Which types of cubic operator raise the lower bound

Example 1: the molecule C₂H₂FP (SMILES FP1C=C1) with its P–C4 bond stretched to 2.40 Å, in STO-3G

The molecule C₂H₂FP (SMILES FP1C=C1, with its heavy atoms numbered from the left), with its P–C4 bond stretched from 1.82 to 2.40 Å. Its nuclei are fixed at these points, in Å:
F −0.159 0.639 1.408
P 0.184 −0.655 0.449
C3 −0.625 0.022 −1.1
C4 0.435 0.533 −1.621
H5 −1.66 0.037 −1.388
H6 1.474 0.711 −1.698
We keep 22 electrons in 18 localized RHF/STO-3G orbitals, and freeze 16 core electrons. Filled in Hartree–Fock: 1 = s(F), 2 = p(F), 3 = p′(F), 4 = σ(F–P), 5 = s(P), 6 = σ(P–C3–C4), 7 = π(P–C4), 8 = σ(C3–C4), 9 = π(C3–C4), 10 = σ(C3–H5), 11 = σ(C4–H6). Empty: 12 = σ*(F–P), 13 = σ*(P–C3), 14 = σ*(P–C3–C4), 15 = σ*(C3–C4), 16 = π*(C3–C4), 17 = σ*(C3–H5), 18 = σ*(C4–H6).

H is the Hamiltonian in these orbitals, defined by its integrals rounded to doubles, and E₀ is its lowest singlet energy, in this finite basis and not the continuum. Energies are in millihartree, measured from the Hartree–Fock energy, rounded to −510.70662 hartree. Hartree–Fock means the solution that our iterations reach, which need not be the lowest. Bounds are proved, rounding errors included, and other numbers are only computed. The bounds are rounded outwards, and the windows between them come from the printed numbers, as do percentages. A solve can stop short of its optimum, usually by under 0.1 millihartree, so two solves of the same program can differ slightly.

A lower bound L comes from a semidefinite program that writes H − L as a sum of squares, plus terms that vanish at this electron number and spin. The P, Q and G conditions supply the squares O†O in which O is a sum of terms a_p a_q (P), of terms a†_p a†_q (Q), or of terms a†_p a_q and a constant (G). The T2′ condition supplies (C + u)†(C + u) + (C + v)(C + v)†, whose three-body parts cancel. Here C is a sum of cubic terms a†_p a_q a_r, and u and v are sums of single annihilators. We use the doublet part of T2′, in which C has spin ½ and is a sum of terms E_pq a_r, where E_pq = a†_p↑ a_q↑ + a†_p↓ a_q↓. The dual program minimizes the energy over one- and two-electron density matrices that give the vanishing terms a zero mean and no allowed square a negative one. No real state need have these relaxed density matrices. A square's mean is a quadratic form in its coefficients, so each condition says that this form's matrix has no negative eigenvalue. To write it, we normal-order the terms with respect to Hartree–Fock, and count distinct products of spin-orbital operators as orthonormal.

An upper bound comes from a trial state, for which we try two or more choices of orbitals and starting point, suggested by a rough solve with T2′, and keep the most promising. Apart from the bound, we compute the state's second-order perturbation correction, from a random sample of its terms if there are too many to sum.

A selected-CI trial state of about 1.7 million determinants in natural orbitals gives E₀ ≤ −273.5, and second-order perturbation theory would lower its energy by 0.31. P, Q and G give E₀ ≥ −347.4, so the window between the bounds is 73.9 wide.

The whole T2′ matrix has rows for 18³ = 5832 index triples pqr. It gives E₀ ≥ −277.7, a window of 4.2. We now build it up by type, with u and v ranging over all orbitals. We sort the orbitals into classes: c = 7, 14 (most correlated, with an occupation in the trial state more than 0.2 from Hartree–Fock's); f = 1–6, 8–11 (other filled); e = 12, 13, 15–18 (other empty). A pattern such as e†ce stands for the terms a†_p a_q a_r with p in e, one of q and r in c and the other in e, and ∗ is any orbital. Each round tries adding each of several patterns, and keeps the one that gains most. We stop after 11 rounds, or sooner if we have 94% of the whole matrix's gain or fewer than three candidates.

Before trying a change, we find the lowest and the fifth-lowest eigenvalue of the enlarged T2′ matrix at the present relaxed density matrices, in thousandths. A negative eigenvalue is a violation, and any above −0.05 is shown as 0.

We consider the patterns with at most one ∗. A round's candidates are those that hold under 45% of all triples and would add something, counting as one any that would add the same triples. If that makes 20 or more, we cut them down to those that would add at least 10% to our triples, or at least 2% of all triples. If there are more than twelve candidates, we make a quick estimate of the lowest eigenvalue with each, and try the seven with the lowest estimates, and four others at random.

Round 1. We try 11 of the 33 candidates.
pattern | new triples | lowest eigenvalue | fifth
c†cf | 80 | 0 | 0
f†ce | 240 | 0 | 0
f†fe | 1200 | −7.9 | −5.8
f†f∗ | 2600 | −11.1 | −8.8
f†e∗ | 1800 | −18.3 | −9.4
e†f∗ | 1560 | −15.8 | −7.9
e†e∗ | 1080 | −10.9 | −7.3
∗†cc | 72 | 0 | 0
∗†ff | 1800 | −11.1 | −6.3
∗†fe | 2160 | −12.2 | −9.7
∗†ee | 648 | −13.2 | −4.5
Gains (here and below, from the unrounded bounds), largest first: f†e∗ 18.7, ∗†fe 16.5, f†f∗ 14.2, e†f∗ 13.6, e†e∗ 8.2, ∗†ff 7.5, f†fe 7.0, ∗†ee 6.0, c†cf 0.00, f†ce 0.00, ∗†cc 0.00.
We add f†e∗, which makes 1800 triples and gives E₀ ≥ −328.7, a window of 55.2.

Round 2, with f†e∗. We try 11 of the 22 candidates.
pattern | new triples | lowest eigenvalue | fifth
c†e∗ | 360 | −15.4 | −8.8
f†c∗ | 440 | −13.5 | −5.7
f†f∗ | 1400 | −14.2 | −6.7
e†ce | 144 | −8.6 | −3.1
e†c∗ | 408 | −12.9 | −6.7
e†fe | 720 | −8.1 | −4.0
e†f∗ | 1560 | −13.7 | −8.9
e†e∗ | 1080 | −16.6 | −10.4
∗†cf | 720 | −17.9 | −8.3
∗†ff | 1800 | −9.3 | −6.4
∗†ee | 288 | −9.5 | −5.3
Gains, largest first: e†f∗ 19.2, e†e∗ 18.1, c†e∗ 15.4, ∗†cf 14.3, ∗†ff 13.2, e†c∗ 10.6, f†f∗ 10.5, ∗†ee 9.6, e†fe 9.4, f†c∗ 7.7, e†ce 4.7.
We add e†f∗, which makes 3360 triples and gives E₀ ≥ −309.5, a window of 36.0.

Round 3, with f†e∗ and e†f∗. We try 11 of the 17 candidates.
pattern | new triples | lowest eigenvalue | fifth
c†c∗ | 136 | −16.3 | −7.1
f†cf | 400 | −13.0 | −3.8
f†c∗ | 440 | −13.8 | −5.3
f†ff | 1000 | −4.7 | −2.3
f†f∗ | 1400 | −14.2 | −5.7
e†ce | 144 | −11.9 | −3.6
e†e∗ | 360 | −13.3 | −5.5
∗†cf | 480 | −14.0 | −5.7
∗†ce | 192 | −13.7 | −5.7
∗†ff | 1200 | −6.1 | −3.5
∗†ee | 288 | −5.4 | −2.9
Gains, largest first: f†f∗ 11.2, c†c∗ 10.9, ∗†cf 10.4, f†c∗ 8.8, ∗†ce 8.8, ∗†ff 8.2, e†e∗ 7.5, f†cf 6.3, ∗†ee 5.5, f†ff 5.3, e†ce 4.4.
We add f†f∗, which makes 4760 triples and gives E₀ ≥ −298.3, a window of 24.8.

Round 4, with f†e∗, e†f∗ and f†f∗. We try 11 of the 18 candidates.
pattern | new triples | lowest eigenvalue | fifth
c†cc | 8 | −10.3 | −0.8
c†ce | 48 | −4.6 | −1.8
c†c∗ | 136 | −12.7 | −4.8
c†ff | 200 | −2.4 | −0.7
c†f∗ | 520 | −7.7 | −5.5
e†cc | 24 | −6.2 | −2.2
e†ce | 144 | −7.7 | −3.0
e†c∗ | 168 | −9.4 | −5.9
e†e∗ | 360 | −10.4 | −4.0
∗†cc | 72 | −14.6 | −4.5
∗†ce | 192 | −9.4 | −5.2
Gains, largest first: c†f∗ 9.7, c†c∗ 8.5, ∗†ce 7.5, e†c∗ 6.3, e†e∗ 5.9, ∗†cc 5.9, c†ce 4.2, e†ce 4.0, c†ff 2.5, c†cc 2.4, e†cc 2.4.
We add c†f∗, which makes 5280 triples and gives E₀ ≥ −288.6, a window of 15.1.

Round 5, with f†e∗, e†f∗, f†f∗ and c†f∗. We try 11 of the 14 candidates.
pattern | new triples | lowest eigenvalue | fifth
c†cc | 8 | −8.4 | −0.4
c†ce | 48 | −2.6 | −1.1
c†c∗ | 56 | −9.1 | −2.2
f†cc | 40 | −3.4 | −0.6
e†cc | 24 | −4.8 | −0.8
e†ce | 144 | −5.2 | −1.4
e†c∗ | 168 | −6.4 | −2.9
e†ee | 216 | −1.9 | −0.9
e†e∗ | 360 | −5.9 | −2.2
∗†cc | 72 | −11.8 | −3.1
∗†ce | 192 | −6.9 | −2.7
Gains, largest first: ∗†ce 5.0, ∗†cc 4.6, c†c∗ 4.5, e†e∗ 4.5, e†c∗ 4.3, e†ce 2.9, c†ce 2.6, c†cc 2.1, e†ee 1.9, e†cc 1.8, f†cc 1.3.
We add ∗†ce, which makes 5472 triples and gives E₀ ≥ −283.6, a window of 10.1.

Round 6, with f†e∗, e†f∗, f†f∗, c†f∗ and ∗†ce.
pattern | new triples | lowest eigenvalue | fifth
c†cc | 8 | −4.7 | 0
c†ee | 72 | −1.6 | −0.5
f†cc | 40 | −1.8 | −0.3
e†cc | 24 | −2.5 | −0.8
e†ee | 216 | −1.7 | −0.6
∗†cc | 72 | −6.7 | −2.0
∗†ee | 288 | −2.2 | −1.3
Gains, largest first: ∗†cc 3.6, ∗†ee 2.9, c†ee 1.5, e†ee 1.4, c†cc 1.3, e†cc 1.2, f†cc 1.0.
We add ∗†cc, which makes 5544 triples and gives E₀ ≥ −280.0, a window of 6.5.

So 95% of the triples gain 67.4 of the possible 69.7, or 97%.

Example 2: the methyl anion with its C–H4 bond stretched to 1.55 Å, in 6-31G*

The definitions and methods carry over from above, with every symbol now referring to this example.

The methyl anion (CH₃⁻, SMILES [CH3-]), with its C–H4 bond stretched from 1.15 to 1.55 Å. Its nuclei are fixed at these points, in Å:
C −0.058 0.185 0
H2 −0.521 −0.37 0.889
H3 −0.521 −0.37 −0.889
H4 1.39 −0.369 0
We keep 8 electrons in 19 localized RHF/6-31G* orbitals, and freeze 2 core electrons. Filled in Hartree–Fock: 1 = sp(C), 2 = σ(C–H2), 3 = σ(C–H3), 4 = σ(C–H4). Empty: 5 = σ*(C–H2), 6 = σ*(C–H3), 7 = σ*(C–H4). Outer (empty, and beyond the valence shells): 8–16 = s, px, py, pz, dxy, dyz, dz², dxz, dx²−y² on C; 17 = s on H2; 18 = s on H3; 19 = s on H4.

Energies are in millihartree, measured from the Hartree–Fock energy, rounded to −39.42257 hartree.

A selected-CI trial state of about 1.4 million determinants in natural orbitals gives E₀ ≤ −163.7, and second-order perturbation theory would lower its energy by 0.01. P, Q and G give E₀ ≥ −197.3, so the window between the bounds is 33.6 wide.

The whole T2′ matrix has rows for 19³ = 6859 index triples pqr. It gives E₀ ≥ −164.7, a window of 1.0. We now build it up by type, with u and v ranging over all orbitals. We sort the orbitals into classes: n = 1 (filled, on one atom); f = 2–4 (other filled); e = 5–7 (empty valence); o = 8–19 (outer). A pattern such as o†no stands for the terms a†_p a_q a_r with p in o, one of q and r in n and the other in o, and ∗ is any orbital. Each round tries adding each of several patterns, and keeps the one that gains most per new triple.

We consider the patterns with at most one ∗. If there are more than twelve candidates, we make a quick estimate of the lowest eigenvalue with each, and try the seven with the lowest ratio of that to (new triples)^0.6, and four others at random.

Round 1. We try 11 of the 65 candidates.
pattern | new triples | lowest eigenvalue | fifth
n†nf | 6 | 0 | 0
f†fe | 54 | −2.7 | 0
f†f∗ | 315 | −3.8 | −1.1
f†e∗ | 315 | −3.6 | −1.0
e†nn | 3 | 0 | 0
e†fe | 54 | −1.6 | 0
e†f∗ | 315 | −3.0 | −0.7
o†ee | 108 | 0 | 0
∗†ff | 171 | −1.9 | 0
∗†fe | 342 | −3.2 | −1.6
∗†ee | 171 | 0 | 0
Gains (here and below, from the unrounded bounds), largest first: ∗†ff 0.34, f†f∗ 0.27, f†e∗ 0.21, e†f∗ 0.19, ∗†fe 0.19, f†fe 0.11, e†fe 0.02, n†nf 0.00, e†nn 0.00, o†ee 0.00, ∗†ee 0.00.
We add f†fe, which makes 54 triples and gives E₀ ≥ −197.2, a window of 33.5.

Round 2, with f†fe. We try 11 of the 61 candidates.
pattern | new triples | lowest eigenvalue | fifth
n†n∗ | 37 | −0.1 | 0
n†ff | 9 | 0 | 0
f†ne | 18 | −1.0 | 0
f†n∗ | 111 | −1.2 | −0.2
e†n∗ | 111 | −1.9 | 0
e†ff | 27 | −1.2 | 0
e†ee | 27 | −1.6 | 0
o†oo | 1728 | −0.6 | −0.2
∗†nn | 19 | −1.4 | 0
∗†ff | 171 | −2.5 | −1.1
∗†ee | 171 | −1.9 | −0.5
Gains, largest first: ∗†ff 0.81, e†n∗ 0.21, ∗†ee 0.15, ∗†nn 0.12, e†ff 0.12, e†ee 0.11, o†oo 0.11, f†n∗ 0.08, f†ne 0.06, n†n∗ 0.01, n†ff 0.00.
We add ∗†nn, which makes 73 triples and gives E₀ ≥ −197.1, a window of 33.4.

Round 3, with f†fe and ∗†nn. We try 11 of the 57 candidates.
pattern | new triples | lowest eigenvalue | fifth
f†ne | 18 | −1.4 | −0.3
f†no | 72 | −0.3 | 0
e†nf | 18 | −1.5 | 0
e†ff | 27 | −1.5 | −0.3
e†f∗ | 315 | −3.5 | −1.6
e†ee | 27 | −2.8 | −0.3
o†fe | 216 | −0.3 | 0
o†oo | 1728 | −1.1 | −0.4
∗†nf | 114 | −2.9 | −0.3
∗†ff | 171 | −2.9 | −1.1
∗†ee | 171 | −3.4 | −1.0
Gains, largest first: ∗†ff 1.9, e†f∗ 1.2, ∗†nf 0.97, o†oo 0.60, ∗†ee 0.52, e†ee 0.32, e†nf 0.26, e†ff 0.26, f†ne 0.14, f†no 0.04, o†fe 0.03.
We add e†nf, which makes 91 triples and gives E₀ ≥ −196.8, a window of 33.1.

Round 4, with f†fe, ∗†nn and e†nf. We try 11 of the 54 candidates.
pattern | new triples | lowest eigenvalue | fifth
f†ne | 18 | −1.5 | −0.3
f†ee | 27 | −0.2 | 0
e†ff | 27 | −2.5 | −0.3
e†fo | 216 | −0.3 | 0
e†ee | 27 | −3.1 | −0.9
e†e∗ | 315 | −4.3 | −2.1
o†ff | 108 | −1.8 | −0.3
o†fo | 864 | −0.6 | −0.5
o†eo | 864 | −2.2 | −1.1
∗†ff | 171 | −4.5 | −1.2
∗†ee | 171 | −3.8 | −1.6
Gains, largest first: ∗†ff 4.0, o†eo 2.0, o†ff 0.86, e†e∗ 0.84, ∗†ee 0.83, e†ff 0.57, e†ee 0.43, o†fo 0.41, f†ne 0.14, e†fo 0.06, f†ee 0.01.
We add ∗†ff, which makes 262 triples and gives E₀ ≥ −192.7, a window of 29.0.

Round 5, with f†fe, ∗†nn, e†nf and ∗†ff. We try 11 of the 45 candidates.
pattern | new triples | lowest eigenvalue | fifth
n†n∗ | 36 | −2.6 | −0.1
n†e∗ | 105 | −2.5 | −1.0
f†n∗ | 108 | −2.4 | −1.1
f†e∗ | 261 | −4.7 | −1.3
e†fe | 54 | −1.8 | −0.9
e†ee | 27 | −3.0 | −0.8
e†o∗ | 936 | −1.9 | −0.8
o†e∗ | 1260 | −3.0 | −2.0
∗†nf | 96 | −3.1 | −1.3
∗†fo | 1368 | −2.4 | −1.7
∗†ee | 171 | −3.7 | −1.5
Gains, largest first: ∗†nf 6.4, o†e∗ 5.4, ∗†fo 2.9, e†o∗ 1.5, ∗†ee 1.3, n†n∗ 0.92, f†e∗ 0.87, n†e∗ 0.80, f†n∗ 0.76, e†fe 0.75, e†ee 0.49.
We add ∗†nf, which makes 358 triples and gives E₀ ≥ −186.3, a window of 22.6.

Round 6, with f†fe, ∗†nn, e†nf, ∗†ff and ∗†nf. We try 11 of the 39 candidates.
pattern | new triples | lowest eigenvalue | fifth
n†e∗ | 105 | −2.4 | −0.9
n†oo | 144 | −0.4 | 0
f†e∗ | 261 | −4.9 | −1.5
e†fe | 54 | −2.4 | −1.2
e†f∗ | 270 | −3.7 | −1.7
e†o∗ | 936 | −2.2 | −0.9
o†fe | 216 | −1.3 | −0.8
∗†ne | 114 | −3.2 | −1.4
∗†fe | 288 | −3.8 | −2.0
∗†ee | 171 | −3.4 | −1.4
∗†eo | 1368 | −3.0 | −2.0
Gains, largest first: ∗†fe 4.8, ∗†eo 3.3, o†fe 2.8, ∗†ne 2.7, e†f∗ 2.6, e†o∗ 2.1, f†e∗ 1.4, e†fe 1.2, ∗†ee 1.1, n†e∗ 0.99, n†oo 0.06.
We add ∗†ne, which makes 472 triples and gives E₀ ≥ −183.6, a window of 19.9.

Round 7, with f†fe, ∗†nn, e†nf, ∗†ff, ∗†nf and ∗†ne. We try 11 of the 34 candidates.
pattern | new triples | lowest eigenvalue | fifth
n†f∗ | 90 | −1.2 | −0.4
n†e∗ | 99 | −1.8 | −0.4
n†o∗ | 312 | −1.4 | −0.2
f†e∗ | 243 | −3.4 | −0.5
e†fe | 54 | −1.8 | −0.8
e†f∗ | 270 | −3.1 | −1.2
e†eo | 216 | −0.8 | −0.3
e†e∗ | 297 | −2.5 | −1.5
∗†no | 456 | −1.8 | −0.8
∗†fe | 288 | −3.1 | −1.7
∗†ee | 171 | −2.1 | −1.1
Gains, largest first: ∗†fe 5.6, e†f∗ 2.8, e†e∗ 2.2, ∗†no 2.1, e†fe 1.4, ∗†ee 1.0, f†e∗ 0.92, n†o∗ 0.70, e†eo 0.62, n†f∗ 0.56, n†e∗ 0.53.
We add e†fe, which makes 526 triples and gives E₀ ≥ −182.2, a window of 18.5.

Round 8, with f†fe, ∗†nn, e†nf, ∗†ff, ∗†nf, ∗†ne and e†fe. We try 11 of the 32 candidates.
pattern | new triples | lowest eigenvalue | fifth
n†e∗ | 99 | −1.5 | −0.4
f†no | 72 | −0.1 | −0.1
f†eo | 216 | −2.0 | −0.2
f†e∗ | 243 | −2.8 | −0.5
f†o∗ | 936 | −4.1 | −1.0
e†no | 72 | −0.8 | −0.2
e†fo | 216 | −1.8 | −0.5
e†eo | 216 | −0.8 | −0.2
e†e∗ | 243 | −1.5 | −0.6
o†oo | 1728 | −0.7 | −0.5
∗†oo | 2736 | −3.0 | −0.8
Gains, largest first: ∗†oo 3.7, f†o∗ 3.3, o†oo 2.4, f†e∗ 1.4, e†fo 1.4, e†e∗ 0.79, f†eo 0.76, n†e∗ 0.70, e†eo 0.53, e†no 0.47, f†no 0.14.
We add n†e∗, which makes 625 triples and gives E₀ ≥ −181.5, a window of 17.8.

Round 9, with f†fe, ∗†nn, e†nf, ∗†ff, ∗†nf, ∗†ne, e†fe and n†e∗. We try 11 of the 28 candidates.
pattern | new triples | lowest eigenvalue | fifth
f†no | 72 | −0.1 | 0
f†eo | 216 | −2.2 | −0.2
f†e∗ | 243 | −3.5 | −0.2
f†o∗ | 936 | −4.4 | −0.7
e†fo | 216 | −1.9 | −0.3
o†no | 288 | −1.4 | −0.8
o†fe | 216 | −1.3 | −1.0
o†fo | 864 | −3.1 | −1.2
o†f∗ | 1080 | −3.4 | −1.6
o†ee | 108 | −0.6 | −0.3
∗†ee | 162 | −1.4 | −0.8
Gains, largest first: o†f∗ 8.0, o†fo 4.4, o†fe 4.1, f†o∗ 3.8, f†e∗ 2.0, o†no 1.8, e†fo 1.7, f†eo 1.1, ∗†ee 0.95, o†ee 0.40, f†no 0.10.
We add o†fe, which makes 841 triples and gives E₀ ≥ −177.5, a window of 13.8.

Round 10, with f†fe, ∗†nn, e†nf, ∗†ff, ∗†nf, ∗†ne, e†fe, n†e∗ and o†fe. We try 11 of the 23 candidates.
pattern | new triples | lowest eigenvalue | fifth
f†fo | 216 | −0.3 | −0.1
f†eo | 216 | −1.8 | −0.1
f†e∗ | 243 | −2.6 | −0.2
f†oo | 432 | −1.9 | −0.1
f†o∗ | 936 | −4.0 | −0.5
e†fo | 216 | −1.8 | −0.4
o†no | 288 | −1.5 | −0.7
o†fo | 864 | −2.8 | −1.1
o†ee | 108 | −0.9 | −0.5
o†e∗ | 972 | −1.9 | −1.1
∗†ee | 162 | −1.1 | −0.7
Gains, largest first: o†fo 3.9, f†o∗ 3.7, o†e∗ 2.8, o†no 2.0, e†fo 1.9, f†e∗ 1.8, ∗†ee 1.3, f†eo 1.2, f†oo 1.1, f†fo 0.81, o†ee 0.74.
We add e†fo, which makes 1057 triples and gives E₀ ≥ −175.6, a window of 11.9.

Round 11, with f†fe, ∗†nn, e†nf, ∗†ff, ∗†nf, ∗†ne, e†fe, n†e∗, o†fe and e†fo. We try 11 of the 22 candidates.
pattern | new triples | lowest eigenvalue | fifth
f†e∗ | 243 | −1.7 | −0.2
f†oo | 432 | −1.4 | 0
f†o∗ | 936 | −2.5 | −0.3
e†o∗ | 720 | −0.9 | −0.4
o†no | 288 | −1.0 | −0.6
o†fo | 864 | −1.9 | −0.8
o†ee | 108 | −0.9 | −0.5
o†eo | 864 | −1.5 | −0.7
o†e∗ | 972 | −1.8 | −1.0
o†oo | 1728 | −0.7 | −0.5
∗†ee | 162 | −1.2 | −0.6
Gains, largest first: o†fo 3.4, f†o∗ 3.1, o†e∗ 2.3, o†no 1.6, o†oo 1.6, ∗†ee 1.4, f†oo 1.4, o†eo 1.4, f†e∗ 1.3, e†o∗ 1.2, o†ee 0.73.
We add ∗†ee, which makes 1219 triples and gives E₀ ≥ −174.2, a window of 10.5.

So 18% of the triples gain 23.1 of the possible 32.6, or 71%.

Example 3: the molecule BH₆NSi (SMILES NB[SiH3]) with its H4–N–B–Si dihedral at 150°, in STO-3G

The definitions and methods carry over from above, with every symbol now referring to this example.

The molecule BH₆NSi (SMILES NB[SiH3]), turned about its N–B bond so that the dihedral H4–N–B–Si is 150° (from 180°). Its nuclei are fixed at these points, in Å:
N 0.008 0.261 −1.764
B −0.048 −0.611 −0.694
Si 0.012 0.064 1.146
H4 0.403 0.032 −2.663
H5 −0.344 1.205 −1.736
H6 −0.133 −1.755 −0.965
H7 0.119 1.535 1.239
H8 −1.174 −0.262 1.957
H9 1.149 −0.43 1.942
We keep 18 electrons in 18 localized RHF/STO-3G orbitals, and freeze 14 core electrons. Filled in Hartree–Fock: 1 = σ(N–B), 2 = π(N–B), 3 = σ(N–H4), 4 = σ(N–H5), 5 = σ(B–Si), 6 = σ(B–H6), 7 = σ(Si–H7), 8 = σ(Si–H8), 9 = σ(Si–H9). Empty: 10 = σ*(N–B), 11 = π*(N–B), 12 = σ*(N–H4), 13 = σ*(N–H5), 14 = σ*(B–Si), 15 = σ*(B–H6), 16 = σ*(Si–H7), 17 = σ*(Si–H8), 18 = σ*(Si–H9).

Energies are in millihartree, measured from the Hartree–Fock energy, rounded to −367.22501 hartree.

A selected-CI trial state of about 1.8 million determinants in localized orbitals gives E₀ ≤ −176.0, and second-order perturbation theory would lower its energy by 0.07. P, Q and G give E₀ ≥ −241.9, so the window between the bounds is 65.9 wide.

The whole T2′ matrix has rows for 18³ = 5832 index triples pqr. It gives E₀ ≥ −177.5, a window of 1.5. We now build it up by type, with u and v ranging over all orbitals. We sort the orbitals into classes: b = 3, 4, 6–9 (filled bonds to H); B = 12, 13, 15–18 (empty antibonds to H); f = 1, 2, 5 (other filled); e = 10, 11, 14 (other empty). A pattern such as e†be stands for the terms a†_p a_q a_r with p in e, one of q and r in b and the other in e, and ∗ is any orbital. Each round tries adding each of several patterns, and keeps the one that gains most.

We consider the patterns with at most one ∗. If there are more than twelve candidates, we make a quick estimate of the lowest eigenvalue with each, and try the seven with the lowest estimates, and four others at random.

Round 1. We try 11 of the 66 candidates.
pattern | new triples | lowest eigenvalue | fifth
b†b∗ | 1080 | −6.5 | −5.3
b†B∗ | 1080 | −11.1 | −4.6
B†bb | 216 | −6.1 | 0
B†b∗ | 1080 | −10.8 | −4.1
B†B∗ | 1080 | −5.8 | −5.0
B†fe | 108 | −1.3 | 0
B†ee | 54 | 0 | 0
e†be | 108 | 0 | 0
e†e∗ | 297 | −3.2 | −1.2
∗†bb | 648 | −10.8 | −2.3
∗†BB | 648 | −6.0 | −2.3
Gains (here and below, from the unrounded bounds), largest first: B†b∗ 5.4, b†B∗ 4.8, b†b∗ 3.1, B†B∗ 3.0, ∗†bb 2.8, ∗†BB 1.4, B†bb 1.1, e†e∗ 0.47, B†fe 0.03, B†ee 0.00, e†be 0.00.
We add B†b∗, which makes 1080 triples and gives E₀ ≥ −236.5, a window of 60.5.

Round 2, with B†b∗. We try 11 of the 51 candidates.
pattern | new triples | lowest eigenvalue | fifth
b†B∗ | 1080 | −15.1 | −8.7
B†Bf | 216 | −5.4 | −3.5
B†B∗ | 648 | −10.6 | −7.2
B†f∗ | 378 | −6.5 | −4.6
f†Bf | 108 | −5.4 | −2.9
f†f∗ | 297 | −11.0 | −6.3
f†e∗ | 297 | −10.7 | −5.0
e†BB | 108 | −2.0 | −0.7
e†f∗ | 297 | −17.3 | −6.5
∗†ff | 162 | −15.0 | −3.9
∗†fe | 324 | −11.4 | −5.1
Gains, largest first: e†f∗ 18.4, f†e∗ 13.2, f†f∗ 12.3, ∗†ff 11.4, b†B∗ 10.3, ∗†fe 10.1, B†B∗ 6.8, B†f∗ 5.3, f†Bf 2.8, B†Bf 2.3, e†BB 0.51.
We add e†f∗, which makes 1377 triples and gives E₀ ≥ −218.0, a window of 42.0.

Round 3, with B†b∗ and e†f∗. We try 11 of the 36 candidates.
pattern | new triples | lowest eigenvalue | fifth
b†bf | 216 | −3.5 | −2.5
b†b∗ | 1080 | −8.1 | −6.5
b†Bf | 216 | −1.5 | −0.9
b†B∗ | 1080 | −9.9 | −5.6
B†Be | 216 | −7.3 | −2.2
B†B∗ | 648 | −10.0 | −6.6
B†e∗ | 378 | −8.3 | −4.6
f†B∗ | 540 | −8.4 | −4.7
f†f∗ | 297 | −7.1 | −5.0
∗†BB | 648 | −8.9 | −6.8
∗†Be | 648 | −8.1 | −4.5
Gains, largest first: b†b∗ 11.3, f†f∗ 10.2, f†B∗ 9.7, ∗†BB 9.7, b†B∗ 9.1, B†B∗ 9.0, ∗†Be 7.1, B†e∗ 6.1, B†Be 3.1, b†bf 2.0, b†Bf 0.90.
We add b†b∗, which makes 2457 triples and gives E₀ ≥ −206.7, a window of 30.7.

Round 4, with B†b∗, e†f∗ and b†b∗. We try 11 of the 30 candidates.
pattern | new triples | lowest eigenvalue | fifth
b†BB | 216 | −1.2 | −0.4
B†Be | 216 | −5.9 | −1.2
B†B∗ | 648 | −6.8 | −3.2
B†f∗ | 378 | −6.1 | −3.1
B†e∗ | 378 | −6.3 | −2.8
f†B∗ | 540 | −6.5 | −3.2
e†b∗ | 432 | −4.6 | −2.8
∗†be | 216 | −1.6 | −0.7
∗†Bf | 540 | −3.5 | −2.4
∗†Be | 648 | −6.2 | −2.6
∗†ff | 135 | −5.9 | −3.5
Gains, largest first: B†f∗ 10.1, ∗†ff 9.9, B†B∗ 8.3, f†B∗ 8.2, ∗†Be 7.1, B†e∗ 7.0, e†b∗ 6.3, ∗†Bf 5.3, B†Be 3.6, ∗†be 2.0, b†BB 0.97.
We add B†f∗, which makes 2835 triples and gives E₀ ≥ −196.7, a window of 20.7.

Round 5, with B†b∗, e†f∗, b†b∗ and B†f∗. We try 11 of the 27 candidates.
pattern | new triples | lowest eigenvalue | fifth
B†Be | 216 | −5.6 | −0.8
B†B∗ | 432 | −6.0 | −1.4
B†e∗ | 270 | −5.7 | −1.0
f†bB | 216 | −0.5 | −0.2
f†f∗ | 297 | −6.5 | −3.7
f†e∗ | 297 | −5.4 | −2.7
e†B∗ | 432 | −2.4 | −1.4
∗†BB | 648 | −1.8 | −1.3
∗†Be | 648 | −5.9 | −1.8
∗†fe | 162 | −3.1 | −2.2
∗†ee | 162 | −5.1 | −1.4
Gains, largest first: f†f∗ 6.2, f†e∗ 5.7, ∗†Be 5.6, ∗†ee 4.4, ∗†BB 3.7, B†B∗ 3.5, B†e∗ 3.2, e†B∗ 3.2, ∗†fe 3.1, B†Be 2.6, f†bB 0.52.
We add f†f∗, which makes 3132 triples and gives E₀ ≥ −190.5, a window of 14.5.

Round 6, with B†b∗, e†f∗, b†b∗, B†f∗ and f†f∗. We try 11 of the 24 candidates.
pattern | new triples | lowest eigenvalue | fifth
b†Be | 216 | −1.3 | −0.5
b†B∗ | 648 | −2.5 | −0.9
b†f∗ | 378 | −1.4 | −0.9
B†Be | 216 | −3.3 | −0.6
B†B∗ | 432 | −3.5 | −1.0
B†e∗ | 270 | −3.3 | −0.7
f†e∗ | 243 | −2.7 | −0.4
∗†be | 216 | −1.0 | −0.4
∗†BB | 648 | −1.4 | −1.0
∗†Be | 648 | −3.5 | −1.2
∗†ee | 162 | −3.0 | −0.7
Gains, largest first: ∗†Be 4.0, ∗†BB 3.5, ∗†ee 3.1, b†B∗ 2.6, B†B∗ 2.5, f†e∗ 2.4, B†e∗ 2.2, b†f∗ 1.9, B†Be 1.8, b†Be 1.5, ∗†be 1.2.
We add ∗†Be, which makes 3780 triples and gives E₀ ≥ −186.4, a window of 10.4.

Round 7, with B†b∗, e†f∗, b†b∗, B†f∗, f†f∗ and ∗†Be. We try 11 of the 19 candidates.
pattern | new triples | lowest eigenvalue | fifth
b†BB | 216 | −0.9 | −0.4
b†Bf | 216 | −0.9 | −0.4
b†B∗ | 432 | −1.5 | −0.7
b†e∗ | 162 | −1.5 | −0.4
B†BB | 216 | −0.6 | −0.3
f†b∗ | 432 | −1.8 | −0.6
f†e∗ | 135 | −1.6 | −0.3
e†b∗ | 432 | −2.2 | −0.5
e†B∗ | 324 | −1.1 | −0.2
∗†bb | 216 | −1.8 | −0.9
∗†ee | 162 | −2.7 | −0.6
Gains, largest first: e†b∗ 3.7, ∗†bb 3.4, ∗†ee 2.8, f†b∗ 1.8, b†B∗ 1.4, f†e∗ 1.4, b†e∗ 1.3, e†B∗ 1.2, b†BB 1.0, B†BB 0.50, b†Bf 0.42.
We add e†b∗, which makes 4212 triples and gives E₀ ≥ −182.7, a window of 6.7.

Round 8, with B†b∗, e†f∗, b†b∗, B†f∗, f†f∗, ∗†Be and e†b∗.
pattern | new triples | lowest eigenvalue | fifth
b†BB | 216 | −0.7 | −0.3
b†Bf | 216 | −0.9 | −0.4
b†B∗ | 432 | −1.4 | −0.7
b†f∗ | 378 | −1.2 | −1.0
b†e∗ | 162 | −1.3 | −0.3
B†BB | 216 | −0.5 | −0.3
f†bB | 216 | −0.6 | −0.2
f†b∗ | 432 | −1.3 | −0.7
f†B∗ | 324 | −1.0 | −0.3
f†e∗ | 135 | −1.1 | −0.2
∗†BB | 648 | −1.2 | −0.6
∗†ee | 162 | −2.1 | −0.3
Gains, largest first: ∗†BB 2.1, ∗†ee 1.6, b†f∗ 1.4, f†b∗ 1.3, b†B∗ 1.2, f†e∗ 1.1, f†B∗ 0.97, b†BB 0.88, b†e∗ 0.78, B†BB 0.38, f†bB 0.32, b†Bf 0.30.
We add ∗†BB, which makes 4860 triples and gives E₀ ≥ −180.6, a window of 4.6.

So 83% of the triples gain 61.3 of the possible 64.4, or 95%.